The mixture A₃B₂C₂ in a three-dimensional trap, with Coulomb forces

Three bosons A of mass 1, two bosons B of mass 2 and two bosons C of mass 2 move in ℝ³, each with p²/2m + ½mx² (ħ = ω = 1). A pair at distance r has V = 0.25/r for AA, V = 0.25/r for AB, V = 0.5/r for AC, V = 0.25/r for BB, V = 0.5/r for BC and V = 1/r for CC. E is the ground-state energy.

Bounds, including those on the pairs' levels, are rounded outwards (lower ones down, upper ones up). The gap and its percentage come from the printed numbers.

The total mass is 3 + 4 + 4 = 11. Post's identity makes H − 3/2 a sum of pair terms ½wp² + ½kr² + V, with k = mm′/11 and w = (m + m′)²/(11mm′). Bazley's projection certifies their levels.
pair | number | k | w | √(wk) | first order | level ≥
AA | 3 | 1/11 | 4/11 | 0.1818 | 0.2727 + 0.1995 | 0.4500
AB | 6 | 2/11 | 9/22 | 0.2727 | 0.4091 + 0.2303 | 0.6188
AC | 6 | 2/11 | 9/22 | 0.2727 | 0.4091 + 0.4607 | 0.7978
BB | 1 | 4/11 | 4/11 | 0.36364 | 0.5455 + 0.2821 | 0.8041
BC | 4 | 4/11 | 4/11 | 0.36364 | 0.5455 + 0.5642 | 1.0270
CC | 1 | 4/11 | 4/11 | 0.36364 | 0.5455 + 1.1284 | 1.4067
So E ≥ 1.5 + 3 × 0.4500 + 6 × 0.6188 + 6 × 0.7978 + 0.8041 + 4 × 1.0270 + 1.4067 = 17.6684.

The internal kinetic energy of A₃, B₂ and C₂ can be reshared, since any normalized mix of pᵢ − P/N, pⱼ − P′/N′ and two species' relative momentum is conjugate to r, with P and P′ their total momenta. A share s from N bosons of total mass M gives like pairs w = 4s/M, and n unlike pairs √w = Σ√(s(N − 1)²/Mn) + √((M + M′)²/11MM′n). A gives 0.28 (was 3/11) to AA, 0.4 (was 4/11) to AB and 0.32 (was 4/11) to AC; B gives 0.29 (was 3/11) to AB, 0.4 (was 4/11) to BB and 0.31 (was 4/11) to BC; C gives 0.29 (was 3/11) to AC, 0.39 (was 4/11) to BC and 0.32 (was 4/11) to CC (1.0 s to optimize).
pair | w, rounded down | √(wk) | first order | level ≥
AA | 0.28 × 4/3 ≥ 0.37333 | 0.1842 | 0.2763 + 0.1982 | 0.4528
AB | [√(0.4 × 2/9) + √(0.29 × 1/24) + √(49/792)]² ≥ 0.43138 | 0.28006 | 0.4201 + 0.2273 | 0.6277
AC | [√(0.32 × 2/9) + √(0.29 × 1/24) + √(49/792)]² ≥ 0.39103 | 0.26664 | 0.4000 + 0.4659 | 0.7912
BB | 0.4 × 1 ≥ 0.40000 | 0.3814 | 0.5721 + 0.2755 | 0.8260
BC | [√(0.31 × 1/16) + √(0.39 × 1/16) + √(1/11)]² ≥ 0.35620 | 0.359899 | 0.5398 + 0.5671 | 1.0229
CC | 0.32 × 1 ≥ 0.32000 | 0.3411 | 0.5117 + 1.1650 | 1.3844
Now E ≥ 1.5 + 3 × 0.4528 + 6 × 0.6277 + 6 × 0.7912 + 0.8260 + 4 × 1.0229 + 1.3844 = 17.6738.

From above take exp(−½Σar²), with a = 0.068 for AA, 0.15 for AB, 0.11 for AC, 0.3 for BB, 0.24 for BC and 0.15 for CC. A pair has ⟨r²⟩ = (3/2)R and ⟨1/r⟩ = 2/√(πR), where R is its resistance in a network of conductances a. Modes within A have stiffness 3 × 0.068 + 2 × 0.15 + 2 × 0.11 = 0.724, within B have stiffness 3 × 0.15 + 2 × 0.3 + 2 × 0.24 = 1.53 and within C have stiffness 3 × 0.11 + 2 × 0.24 + 2 × 0.15 = 1.11. Energies are rounded up.
pair | R | (3/4)a(1/m + 1/m′) | (3/4)kR | ⟨V⟩ | all such pairs
AA | 2/0.724 ≈ 2.762 | 0.1020 | 0.1884 | 0.1698 | 1.3806
AB | (2/3)/0.724 + (1/2)/1.53 + 1/1.291 ≈ 2.022 | 0.1688 | 0.2758 | 0.1984 | 3.8580
AC | (2/3)/0.724 + (1/2)/1.11 + 1/1.1245 ≈ 2.2605 | 0.1238 | 0.3083 | 0.3753 | 4.8444
BB | 2/1.53 ≈ 1.3072 | 0.2250 | 0.3566 | 0.2468 | 0.8284
BC | (1/2)/1.53 + (1/2)/1.11 + 1/1.341 ≈ 1.523 | 0.1800 | 0.4154 | 0.4572 | 4.2104
CC | 2/1.11 ≈ 1.801802 | 0.1125 | 0.4915 | 0.8407 | 1.4447
With the centre of mass, E ≤ 18.0665.

So 17.6738 ≤ E ≤ 18.0665. The gap 0.3927 is 5.7% of the trial state's Σ|⟨V⟩| = 6.87, and resharing gained little. Gaussians of the unrounded widths overshoot the reshared levels by totals of 0.0203 for AA, 0.0390 for AB, 0.1328 for AC, 0.0069 for BB, 0.1004 for BC and 0.0810 for CC, leaving 0.0123 for the trial state's extra kinetic energy and rounding.

Scaling every V gives:
V for AB | A's share to AB | Post | reshared | upper
0.05/r | 0.38 | 12.118 | 12.120 | 12.143
1/r | 0.39 | 32.721 | 32.723 | 35.450